Barta's rule for the spin-1/2 XXZ model on a triangle with three tails

The bonds ⟨ij⟩ are 1–2, 1–3, 1–4, 2–3, 2–5, 3–6. H = Σ J [SᵢˣSⱼˣ + SᵢʸSⱼʸ + Δ SᵢᶻSⱼᶻ], in the sector whose total Sᶻ is N below its maximum. Does Barta's rule, that E₀ ≥ min Hψ/ψ for positive ψ, apply to the lowest level E₀ of the sector named? Enclose that level.
  (a) N = 3; J = 4; Δ = −2; odd under the site swap (1 2)(4 5) and even under ↑ ↔ ↓
  (b) N = 3; J = 4 on 1–2, 1–3, 2–3 and 8 elsewhere; Δ = −2; odd under the site swap (1 2)(4 5) and even under ↑ ↔ ↓
  (c) N = 3; J = 4; Δ = −1/2; even under the site swap (1 2)(4 5) and odd under ↑ ↔ ↓
  (d) N = 3; J = 4; Δ = 1; even under the site swap (1 2)(4 5) and odd under ↑ ↔ ↓

Bounds are rounded outwards (lower ones down, upper ones up). Percentages come from the rounded numbers as printed.

(a) The amplitudes (with their weights) are ψ₁ on ↓↓↑↓↑↑ (4), ψ₂ on ↓↑↓↓↑↑ (4), ψ₃ on ↓↑↓↑↓↑ (4), ψ₄ on ↓↑↓↑↑↓ (4). Configurations unrelated to these vanish in this sector. The weight w counts the configurations that share an amplitude, up to a sign. H is symmetric for the squared norm Σ wψ², and ⟨H⟩ = Σ wψ(Hψ)/Σ wψ². Now
  (Hψ)₁ = 2ψ₂ − 2ψ₃ − 2ψ₄
  (Hψ)₂ = 2ψ₁ − 2ψ₂ − 2ψ₃
  (Hψ)₃ = −2ψ₁ − 2ψ₂ + 6ψ₃
  (Hψ)₄ = −2ψ₁ − 2ψ₄
The rule needs every off-diagonal element of H to be negative or zero. Around ψ₂ → ψ₁ → ψ₃ → ψ₂ the elements are 2, −2, −2. An odd number are positive, and changing the signs of amplitudes keeps the elements' product. So they cannot all be made negative, and the rule does not apply.

For an upper bound, ψ = (1, −1, 0, 1) has Hψ = (−4, 4, 0, −4) and ⟨H⟩ = (−16 − 16 − 16)/(4 + 4 + 4) = −4. Yet (1, 3, 1, 3) goes to (−2, −6, −2, −8), from which the rule would give the false E₀ ≥ −8/3.

Making every off-diagonal element negative can only lower E₀, as replacing ψ by |ψ| shows, and then the rule holds. That matrix maps (10, 11, 4, 8) to (−46, −50, −18, −36), so E₀ ≥ −23/5 = −4.6. Completing squares keeps the signs:
  ⟨ψ|H + 4|ψ⟩ = 8(−ψ₁ + ψ₄)² + 8(ψ₁ + ψ₂ − ψ₃)² + 32ψ₃² ≥ 0,
so E₀ ≥ −4. The bounds meet, so E₀ = −4.

(b) Now
  (Hψ)₁ = −2ψ₁ + 2ψ₂ − 2ψ₃ − 4ψ₄
  (Hψ)₂ = 2ψ₁ − 6ψ₂ − 2ψ₃
  (Hψ)₃ = −2ψ₁ − 2ψ₂ + 10ψ₃
  (Hψ)₄ = −4ψ₁ − 4ψ₄
Around ψ₂ → ψ₁ → ψ₃ → ψ₂ the elements are 2, −2, −2, so again the rule does not apply.

For an upper bound, ψ = (1, −1, 0, 1) has Hψ = (−8, 8, 0, −8) and ⟨H⟩ = (−32 − 32 − 32)/(4 + 4 + 4) = −8. Yet (1, 3, 1, 2) goes to (−6, −18, 2, −12), from which the rule would give the false E₀ ≥ −6.

With its off-diagonal elements made negative, H maps (11, 12, 3, 10) to (−92, −100, −16, −84), so E₀ ≥ −42/5 = −8.4. Better,
  ⟨ψ|H + 8|ψ⟩ = 16(−ψ₁ + ψ₄)² + 8(ψ₁ + ψ₂ − ψ₃)² + 64ψ₃² ≥ 0,
so E₀ ≥ −8. The bounds meet, so E₀ = −8.

(c) The amplitudes (with their weights) are ψ₁ on ↓↓↓↑↑↑ (2), ψ₂ on ↓↓↑↓↑↑ (4), ψ₃ on ↓↓↑↑↑↓ (2), ψ₄ on ↓↑↓↓↑↑ (4), ψ₅ on ↓↑↓↑↓↑ (4), ψ₆ on ↓↑↓↑↑↓ (4). Now
  (Hψ)₁ = 2ψ₃ + 4ψ₅
  (Hψ)₂ = 2ψ₄ + 2ψ₅ − 2ψ₆
  (Hψ)₃ = 2ψ₁ + 2ψ₃ − 4ψ₅ + 4ψ₆
  (Hψ)₄ = 2ψ₂ − 2ψ₄ + 2ψ₅
  (Hψ)₅ = 2ψ₁ + 2ψ₂ − 2ψ₃ + 2ψ₄
  (Hψ)₆ = −2ψ₂ + 2ψ₃ + 2ψ₆
Around ψ₅ → ψ₂ → ψ₄ → ψ₅ the elements are 2, 2, 2, so again the rule does not apply.

For an upper bound, ψ = (9, 3, −8, 3, −8, 3) has Hψ = (−48, −16, 46, −16, 46, −16) and ⟨H⟩ = (−864 − 192 − 736 − 192 − 1472 − 192)/(162 + 36 + 128 + 36 + 256 + 36) = −608/109 ≤ −5.5779. Yet (3, 1, 2, 1, 2, 1) goes to (12, 4, 6, 4, 6, 4), from which the rule would give the false E₀ ≥ 3.

With its off-diagonal elements made negative, H maps (11, 8, 11, 9, 12, 5) to (−70, −52, −68, −58, −78, −28), so E₀ ≥ −13/2 = −6.5. Better,
  ⟨ψ|H + 6|ψ⟩ = 4(ψ₂ + 2ψ₄ + ψ₅)² + (4/3)(3ψ₁ + ψ₃ + 2ψ₅)² + 2(−ψ₂ + ψ₃ + 4ψ₆)² + (2/9)(9ψ₂ + ψ₃ + 2ψ₅)² + (1/63)(28ψ₃ − 25ψ₅)² + (27/7)ψ₅² ≥ 0,
so E₀ ≥ −6.

Hence −6 ≤ E₀ ≤ −5.5779, a gap of 7.6% of the trial energy's depth below the best unsymmetrized configuration (at 0). Numerically (uncertified) E₀ ≈ −5.5826, so the lower bound has 99% of the slack.

(d) Now
  (Hψ)₁ = 2ψ₃ + 4ψ₅
  (Hψ)₂ = 2ψ₄ + 2ψ₅ − 2ψ₆
  (Hψ)₃ = 2ψ₁ − 4ψ₃ − 4ψ₅ + 4ψ₆
  (Hψ)₄ = 2ψ₂ − 2ψ₄ + 2ψ₅
  (Hψ)₅ = 2ψ₁ + 2ψ₂ − 2ψ₃ + 2ψ₄ − 6ψ₅
  (Hψ)₆ = −2ψ₂ + 2ψ₃ + 2ψ₆
Around ψ₅ → ψ₂ → ψ₄ → ψ₅ the elements are 2, 2, 2, so again the rule does not apply.

For an upper bound, ψ = (−3, −1, 5, −1, 5, −1) has Hψ = (30, 10, −50, 10, −50, 10) and ⟨H⟩ = (−180 − 40 − 500 − 40 − 1000 − 40)/(18 + 4 + 50 + 4 + 100 + 4) = −10. Yet (3, 1, 1, 1, 1, 1) goes to (6, 2, 2, 2, 2, 2), from which the rule would give the false E₀ ≥ 2.

With its off-diagonal elements made negative, H maps (7, 4, 12, 4, 12, 3) to (−72, −38, −122, −40, −126, −26), so E₀ ≥ −21/2 = −10.5. Better,
  ⟨ψ|H + 10|ψ⟩ = 2(ψ₂ + 4ψ₄ + ψ₅)² + (4/5)(5ψ₁ + ψ₃ + 2ψ₅)² + (4/3)(−ψ₂ + ψ₃ + 6ψ₆)² + (2/15)(5ψ₂ − 8ψ₃ + 9ψ₅)² + (4/3)(5ψ₂ + ψ₃)² ≥ 0,
so E₀ ≥ −10. The bounds meet, so E₀ = −10.